Counting the bound states of a charge with two screening lengths

In the continuum in three dimensions, H = −½∇² + V(r) in atomic units, with V(r) = −(30e^(−r) + 10e^(−10r))/r. For E = 0, −10 and −60, limit the number N(ℓ) of levels below E with angular momentum ℓ, and the total Σ(2ℓ + 1)N(ℓ).

Limits and their constants are rounded outwards to the digits shown (lower ones down, upper ones up), before being turned into whole counts. The tables' limits and the percentages come from the printed numbers.

In t = ln r, N(ℓ) counts the levels of −d²/dt² − q below −λ², where λ = ℓ + ½ and q = r²(E − V)/0.5. At E = 0, q = 20r(3 + e^(−9r))e^(−r), which peaks at r ≈ 1.0. As q ≤ 22.08 ≤ 5.5², only ℓ ≤ 4 can count (Hardy). Each nodal interval needs its own share of ∫q₊^p dt, where q₊ = max(q, 0) (Bargmann for p = 1, otherwise Glaser–Martin–Grosse–Thirring):
∫q₊ dt = 62, times 1/2, gives N ≤ 31.00/λ
∫q₊² dt = 111421/121 ≈ 920.83, times 3/16, gives N ≤ 172.7/λ³
∫q₊⁴ dt ≈ 307610, times 945/8192, gives N ≤ 35490/λ⁷
∫√q₊ dt ≈ 20.119, times 2/π, gives N ≤ 12.81, as V is monotonic (Calogero–Cohn)
Solvable wells in t, with y ∝ r^b, give both limits. Morse's c + A(2y − y²) has ⌈(√A − √(λ² − c))/|b| − ½⌉ levels. Pöschl and Teller's c + Ay/(1 + y)² has ⌈(√(A + b²/4) − 2√(λ² − c))/b − ½⌉ levels. A negative count means none. Interval arithmetic proves:
(a) Aimed at ℓ = 3, y = √r allows q ≥ −18.37 + 40(2y − y²), so N ≥ ⌈12.149 − 2√(λ² + 18.37)⌉.
(b) Aimed at ℓ = 0, y = (r/1.2)^(2/3) allows q ≥ −1.31 + 21(2y − y²), so N ≥ ⌈6.373 − 3√(λ² + 1.31)/2⌉.
(c) Aimed at ℓ = 3, y = (r/0.89)² allows q ≤ 7.84 + 64y/(1 + y)², so N ≤ ⌈3.532 − √(λ² − 7.84)⌉ for λ² > 7.84.
(d) Aimed at ℓ = 0, y = (r/0.6)^(5/4) allows q ≤ 0.13 + 112y/(1 + y)², so N ≤ ⌈7.982 − 8√(λ² − 0.13)/5⌉.
The table has the three integral limits that depend on λ, which are to be rounded down, and the lettered ones, which are to be rounded up. Then come the range that all the limits prove, Calogero and Cohn's included, and the true N from a validated node count.
ℓ | p=1 | p=2 | p=4 | (a) | (b) | (c) | (d) | proved | N
0 | 62.0 | 1390 | 4550000 | 3.51 | 4.49 | none | 7.43 | 5–8 | 6
1 | 20.7 | 51.2 | 2080 | 3.06 | 3.54 | none | 5.66 | 4–6 | 5
2 | 12.4 | 11.1 | 58.2 | 2.22 | 2.24 | none | 4.03 | 3–5 | 3
3 | 8.86 | 4.03 | 5.52 | 1.08 | 0.84 | 1.44 | 2.42 | 2 | 2
4 | 6.89 | 1.90 | 0.95 | −0.28 | −0.60 | 0.01 | 0.81 | 0 | 0
The total, 50, is bracketed by 5 + 12 + 15 + 14 = 46 and 8 + 18 + 25 + 14 = 65. For ℓ ≤ 4, Bargmann alone allows 292, and all the integrals 131. Numerically, as λ rises from ½, N drops at λ ≈ 0.7974, 1.5410, 2.2531, 2.9514, 3.6511 and 4.3555. These have Σλ ≈ 15.5495 and Σλ³ ≈ 172.610, which are 50% and 99.9% of their Lieb–Thirring limits, 31.00 and 172.7.

At E = −10, q = 20r(−r + 3e^(−r) + e^(−10r)), which peaks at r ≈ 0.47 and vanishes at 1.05. As q ≤ 13.3 ≤ 4.5², only ℓ ≤ 3 can count. The integrals are about 29.979, 268.46, 32567 and 12.633, so N ≤ 14.99/λ, 50.34/λ³, 3757/λ⁷ and 8.05.
(a) Aimed at ℓ = 0, y = r/0.47 allows q ≥ 13(2y − y²), so N ≥ ⌈3.105 − λ⌉.
(b) Aimed at ℓ = 2, y = (r/0.47)^(3/4) allows q ≤ 0.3 + 13(2y − y²), so N ≤ ⌈4.308 − 4√(λ² − 0.3)/3⌉ for λ² > 0.3.
(c) Aimed at ℓ = 0, y = (r/0.44)^(3/4) allows q ≤ 14(2y − y²), so N ≤ ⌈4.489 − 4λ/3⌉.
ℓ | p=1 | p=2 | p=4 | (a) | (b) | (c) | proved | N
0 | 29.98 | 403 | 481000 | 2.60 | none | 3.83 | 3–4 | 4
1 | 9.994 | 14.92 | 220 | 1.60 | 2.45 | 2.49 | 2–3 | 2
2 | 5.996 | 3.23 | 6.16 | 0.60 | 1.06 | 1.16 | 1–2 | 1
3 | 4.29 | 1.18 | 0.59 | −0.40 | −0.30 | −0.17 | 0 | 0
The total, 15, is bracketed by 3 + 6 + 5 = 14 and 4 + 9 + 10 = 23.

At E = −60, q = 20r(−6r + 3e^(−r) + e^(−10r)), which peaks at r ≈ 0.17 and vanishes at 0.355. As q ≤ 5.77 ≤ 2.5², only ℓ ≤ 1 can count. The integrals are about 12.311, 47.85066, 1097.2 and 7.9308, so N ≤ 6.156/λ, 8.972/λ³, 126.6/λ⁷ and 5.05.
(a) Aimed at ℓ = 0, y = r/0.17 allows q ≥ 5.7(2y − y²), so N ≥ ⌈1.887 − λ⌉.
(b) Aimed at ℓ = 0, y = (r/0.17)^(3/4) allows q ≤ 5.9(2y − y²), so N ≤ ⌈2.739 − 4λ/3⌉.
ℓ | p=1 | p=2 | p=4 | (a) | (b) | proved | N
0 | 12.4 | 71.8 | 16300 | 1.38 | 2.08 | 2–3 | 2
1 | 4.11 | 2.66 | 7.41 | 0.38 | 0.74 | 1 | 1
The total, 5, is bracketed by 2 + 3 = 5 and 3 + 3 = 6.